A bound from hypervirial identities for an octic potential in five dimensions

(a) A particle in five dimensions has H = −∇² + V with V = 2r⁸ + r⁶/2 + r²/4 (ħ²/2m = 1). E₀ is its lowest energy with angular momentum ℓ = 1. Bound E₀ from below using only the relations between the moments of an eigenstate.
(b) As in (a), with V = 2r⁸ + r⁶/2 + 2r².

Bounds are rounded outwards (lower ones down, upper ones up). Gaps and percentages come from the rounded numbers as printed.

(a) Writing ψ = rYf(r), with Y a spherical harmonic, makes f a radial function in 7 dimensions, with ∇²f = f″ + 6f′/r and weight r⁶.

In an eigenstate the commutator of H with rⁿ⁺¹ d/dr averages to zero. Eliminating f′² by the equation of motion leaves E⟨rⁿ⟩ = ⟨rⁿV + rⁿ⁺¹V′/(2n + 2)⟩ − (n(n − 5)(n + 5)/(4(n + 1)))⟨rⁿ⁻²⟩. A combination of these reads E⟨w⟩ = ⟨wU⟩, and if its weight w(r) is positive then E ≥ inf U.

Here
  n = 2: E⟨r²⟩ = ⟨14r¹⁰/3 + r⁸ + r⁴/3 + 7/2⟩
The weight w = r² gives wU = 14r¹⁰/3 + r⁸ + r⁴/3 + 7/2, and
  r²(U − 33/5) = 14r¹⁰/3 + r⁸ + r⁴/3 − 33r²/5 + 7/2 = (r² − 2/3)²(14r⁶/3 + 65r⁴/9 + 68r²/9 + 599/90) + (439/810)(r² − 1)² ≥ 0
so E₀ ≥ 33/5 = 6.6.

Upper bound. The mean energy of any trial state is at least E₀. The state f = e^(−ar²/2) has ⟨rⁿ⁺²⟩/⟨rⁿ⟩ = (n + 7)/(2a), and kinetic energy 7a/2. So ⟨H⟩ = 7a/2 + 9009/(8a⁴) + 693/(16a³) + 7/(8a), which has a minimum near a = 4.30, and a = 4 gives E₀ ≤ 14 + 9009/2048 + 693/1024 + 7/32 = 39515/2048 < 19.30.

A more flexible state does better. Take f = (1 + 4r²)φ with φ = e^(−3r²), so that f′/φ = 2r − 24r³. Averaging over the normalized φ², ⟨rⁿ⁺²⟩/⟨rⁿ⟩ = (n + 7)/12, so ⟨r²⟩ = 7/12, ⟨r⁴⟩ = 7/16, ⟨r⁶⟩ = 77/192, ⟨r⁸⟩ = 1001/2304, ⟨r¹⁰⟩ = 5005/9216 and ⟨r¹²⟩ = 85085/110592. Then
  norm = ⟨16r⁴ + 8r² + 1⟩ = 7 + 14/3 + 1 = 38/3
  kinetic = ⟨576r⁶ − 96r⁴ + 4r²⟩ = 231 − 42 + 7/3 = 574/3
  potential = ⟨32r¹² + 24r¹⁰ + 6r⁸ + 9r⁶/2 + 2r⁴ + r²/4⟩ = 85085/3456 + 5005/384 + 1001/384 + 231/128 + 7/8 + 7/48 = 18613/432
and E₀ ≤ (574/3 + 18613/432)/(38/3) = 101269/5472 < 18.51.

So 6.60 ≤ E₀ ≤ 18.51, a gap of 65% of the height above the bottom of the well. Numerically (uncertified) E₀ ≈ 18.242. On the same scale the lower bound misses it by 64%, and the upper bounds 19.30 and 18.51 by 5.8% and 1.5%.

(b) Here
  n = 0: E = ⟨10r⁸ + 2r⁶ + 4r²⟩
  n = 2: E⟨r²⟩ = ⟨14r¹⁰/3 + r⁸ + 8r⁴/3 + 7/2⟩
The weight w = r² + 1/4 gives wU = 14r¹⁰/3 + 7r⁸/2 + r⁶/2 + 8r⁴/3 + r² + 7/2, and
  (4r² + 1)(U − 27/4) = 56r¹⁰/3 + 14r⁸ + 2r⁶ + 32r⁴/3 − 23r² + 29/4 = (r² − 1/2)²(56r⁶/3 + 98r⁴/3 + 30r² + 49/2) + 8(r² − 3/8)² ≥ 0
so E₀ ≥ 27/4 = 6.75.

Add
  n = 4: E⟨r⁴⟩ = ⟨18r¹²/5 + 4r¹⁰/5 + 12r⁶/5 + 9r²/5⟩
  n = 6: E⟨r⁶⟩ = ⟨22r¹⁴/7 + 5r¹²/7 + 16r⁸/7 − 33r⁴/14⟩
The weight w = r⁶ − 3r⁴ + 3r² = r²(r² − 3/2)² + 3r²/4 gives wU = 22r¹⁴/7 − 353r¹²/35 + 58r¹⁰/5 + 37r⁸/7 − 36r⁶/5 + 79r⁴/14 − 27r²/5 + 21/2, and
  r²(r⁴ − 3r² + 3)(U − 9) = 22r¹⁴/7 − 353r¹²/35 + 58r¹⁰/5 + 37r⁸/7 − 81r⁶/5 + 457r⁴/14 − 162r²/5 + 21/2 = (4374/175)(r² − 35/54)² + r⁴(r² − 1)²[(r² − 3/2)²(22r²/7 + 5354/1575) + 5861r⁴/3150 + 467r²/210] + 129r¹²/350 + 179r¹⁰/175 ≥ 0
so E₀ ≥ 9.

Upper bound. The state f = e^(−ar²/2) has ⟨rⁿ⁺²⟩/⟨rⁿ⟩ = (n + 7)/(2a), and kinetic energy 7a/2. So ⟨H⟩ = 7a/2 + 9009/(8a⁴) + 693/(16a³) + 7/a, which has a minimum near a = 4.38, and a = 4 gives E₀ ≤ 14 + 9009/2048 + 693/1024 + 7/4 = 42651/2048 < 20.83.

A more flexible state does better. Take f = (1 + 4r²)φ with φ = e^(−3r²), so that f′/φ = 2r − 24r³. Averaging over the normalized φ², ⟨rⁿ⁺²⟩/⟨rⁿ⟩ = (n + 7)/12, so ⟨r²⟩ = 7/12, ⟨r⁴⟩ = 7/16, ⟨r⁶⟩ = 77/192, ⟨r⁸⟩ = 1001/2304, ⟨r¹⁰⟩ = 5005/9216 and ⟨r¹²⟩ = 85085/110592. Then
  norm = ⟨16r⁴ + 8r² + 1⟩ = 7 + 14/3 + 1 = 38/3
  kinetic = ⟨576r⁶ − 96r⁴ + 4r²⟩ = 231 − 42 + 7/3 = 574/3
  potential = ⟨32r¹² + 24r¹⁰ + 6r⁸ + 65r⁶/2 + 16r⁴ + 2r²⟩ = 85085/3456 + 5005/384 + 1001/384 + 5005/384 + 7 + 7/6 = 26551/432
and E₀ ≤ (574/3 + 26551/432)/(38/3) = 109207/5472 < 19.96.

So 9.00 ≤ E₀ ≤ 19.96, a gap of 55% of the height above the bottom of the well. Numerically (uncertified) E₀ ≈ 19.769. On the same scale the lower bounds 6.75 and 9.00 miss it by 66% and 54%, and the upper bounds 20.83 and 19.96 by 5.4% and 0.97%.